Consistent marginals for a spin-(3/2, ½) Heisenberg strip with two sites and one square per cell

Each cell n ∈ ℤ has spins aₙ and bₙ of lengths 3/2 and ½ (ħ = 1), and

H = Σₙ [aₙ·bₙ + bₙ·aₙ₊₂ + 0.25 aₙ·aₙ₊₁].

Bound the ground-state energy per cell, e, by requiring a cluster's density matrix to look translation invariant.

Gaps and percentages come from the printed, rounded numbers, unless stated otherwise.

On the consecutive sites b₁, a₂, b₂, a₃, b₃, a₄ (written b₁…a₄), sharing each term equally among its copies gives

K = (1/2) (a₂·b₂ + a₃·b₃ + b₁·a₃ + b₂·a₄) + (1/8) (a₂·a₃ + a₃·a₄),

whose translates add up to H. The lowest sectors of K begin at −2.355 for total spin 1 (21 multiplets), −2.75723 for 2 (25) and −2.157 for 3 (20). So e ≥ −2.7573 (bounds are verified and rounded outwards). Averaged over translations, the true state has the same reduced density matrix (marginal) on b₁…a₃ and b₂…a₄, and minimizing ⟨K⟩ under that condition raises the bound to −2.6700. To see what matters, each row below requires one more operator to have the same mean on all its copies in the cluster. Each was picked for its gain and simplicity, from up to 13 tried at that step.

operator | copies' means in the previous optimal density matrix | e ≥ | part of the full gain so far | lost if only this row is dropped (from unrounded values)
aₙ·bₙ | −1.00, −1.18 | −2.7364 | 24% | 63%
bₙ·aₙ₊₂ | −1.19, −0.90 | −2.6784 | 90% | 63%
bₙ·aₙ₊₁ | 0.717, 0.687, 0.717 | −2.6701 | 99.9% | 10%

The multipliers of these conditions add terms that cancel between translates. Rounded, they give the certificate

K′ = 0.8 a₂·b₂ + 0.2 a₃·b₃ + 0.2 b₁·a₃ + 0.8 b₂·a₄ + 0.125 a₂·a₃ + 0.125 a₃·a₄ + 0.1 b₁·a₂ − 0.2 b₂·a₃ + 0.1 b₃·a₄.

The lowest sectors of K′ begin at −2.421 for total spin 0, −2.580 for 1 and −2.6729 for 2. So e ≥ −2.6729. The last row's −2.6701 uses the multipliers before rounding, and the full −2.6700 uses all the conditions, in separate certificates.

Matrix-product states of bond dimension χ give e ≤ −2.305 (χ = 2), −2.512 (χ = 4), −2.541 (χ = 8), −2.552 (χ = 16) and −2.555 (χ = 32). The best product state found has −2.063, so the correlation energy is about 0.492. The table's three lower bounds impose no condition, equal means for the terms of H, and equal marginals. The gap from the third to −2.555 is given relative to the correlation energy.

best cluster tried of each length | states | no condition | terms of H | marginals | gap | time
b₁…a₃ | 64 | −3.285 | −3.285 | −3.285 | 148% | 0.4 s
a₁…a₃ | 256 | −2.814 | −2.718 | −2.715 | 33% | 0.2 s
b₁…a₄ | 512 | −2.7573 | −2.6784 | −2.6700 | 23% | 0.3 s
b₁…b₄ | 1024 | −2.785 | −2.678 | −2.670 | 23% | 0.3 s
a₁…b₄ | 4096 | −2.783 | −2.672 | −2.670 | 23% | 1 s

Hence −2.670 ≤ e ≤ −2.555. The lower bound comes from the marginals on b₁…b₄, by a separate certificate that is not printed. On a₁…b₄, operators outside H close 2% of the gap left at −2.672.

uncertified mean | optimum on 6 spins | on 8 | trial state
aₙ·bₙ | −0.998 | −0.998 | −0.967
bₙ·aₙ₊₂ | −0.998 | −0.998 | −0.967
aₙ·aₙ₊₁ | −2.692 | −2.692 | −2.483
bₙ·aₙ₊₁ | 0.690 | 0.691 | 0.676

The optimum has entropy 2.49 bits on b₁…a₄ but 2.87 on b₁…a₃, a drop that no translation-invariant state can have. On a₁…b₄ the drop is 2.2 bits.

With coefficient g on O = aₙ·aₙ₊₁, equal marginals within b₁…b₄ and freshly optimized trial states with χ ≤ 16 give:

g | e ≥ | e ≤ | product state | gap | ⟨O⟩ at the optimum | in the trial state
0.125 | −2.335 | −2.248 | −1.781 | 19% | −2.680 | −2.386
0.25 | −2.670 | −2.552 | −2.063 | 24% | −2.692 | −2.477
0.375 | −3.008 | −2.865 | −2.344 | 27% | −2.704 | −2.526
0.5 | −3.346 | −3.183 | −2.625 | 29% | −2.715 | −2.559
0.75 | −4.028 | −3.829 | −3.188 | 31% | −2.736 | −2.605